Two fermions and an impurity in a one-dimensional trap

Two identical fermions A of mass 2 and an atom B of mass 3 move on a continuous line, each in a harmonic trap with ħ = ω = 1. Pairs repel by gδ(x − x′), with g(AB) = 5. E is the second level of even parity of the internal motion, without the centre of mass's ½.

Bounds are rounded outwards (lower ones down, upper ones up). Gaps come from the printed numbers.

In mass-scaled coordinates this is a plane oscillator, where a pair of reduced mass μ makes a δ line of strength γ = g√μ: 5√(6/5) = 5.4772 for AB. Each ordering fills a wedge of angle φ, with cos²φ = 1 × (6/5)/2² = 3/10 (56.79°) for AAB and cos²φ = (6/5) × (6/5)/3² = 4/25 (66.42°) for ABA. Free levels are 3, 5, 5, 7, 7, 7, 9, 9, …, and hard cores on all three pairs give 3 + 180°/56.79° in AAB, so 5 ≤ E ≤ 6.170.

In the free states with (3, 1) and (1, 3) quanta along and across AA, √π V = 2 × 5.4772 × [[0.3308, 0.1417], [0.1417, 0.5407]] ≈ [[3.624, 1.552], [1.552, 5.923]], with eigenvalues 2.842 and 6.705, so first order estimates 5 + 2.842/√π = 6.603, beyond even the hard-core value.

Weinstein weakens each line by letting it act on only n Hermite modes. With G their free resolvent, each negative eigenvalue of 1/γ + G(ε) is a level lifted above ε. One mode for each line lifts this level by less than 0.01.

Rayleigh–Ritz with polynomials in each wedge's polar coordinates gives upper bounds. Gaps are relative to the shift from 5, about 0.926.
n | trial functions | lower | upper | gap | time
1 | hard cores | 5.00 | 6.17 | 126% | 50 ms
2 | hard cores | 5.28 | 6.17 | 96% | 50 ms
4 | 36 | 5.925 | 5.936 | 1.2% | 60 ms
8 | 78 | 5.9255568 | 5.9255603 | 0.00038% | 70 ms
16 | 170 | 5.92555989 | 5.92556013 | 2.6×10⁻⁵% | 0.12 s
So 5.92555989 ≤ E ≤ 5.92556013.

The same methods enclose the other low levels of this symmetry.
level | free | bounds (lower at n = 8) | all cores hard
lowest | 3 | [3.985970, 3.985972] | 1 + 180°/56.79° ≈ 4.170 in AAB
third | 5 | [6.052247, 6.052250] | 1 + 360°/66.42° ≈ 6.420 in ABA
fourth | 7 | [7.178905, 7.178906] | 1 + 360°/56.79° ≈ 7.339 in AAB
fifth | 7 | [7.878480, 7.878491] | 5 + 180°/56.79° ≈ 8.170 in AAB
sixth | 7 | [8.035305, 8.035315] | 3 + 360°/66.42° ≈ 8.420 in ABA

Scaling all couplings:
g(AB) | lower at n = 16 | upper
0.5 | 5.1630634 | 5.1630635
2.5 | 5.6719342 | 5.6719344
10 | 6.0544234 | 6.0544239
50 | 6.1473653 | 6.1473658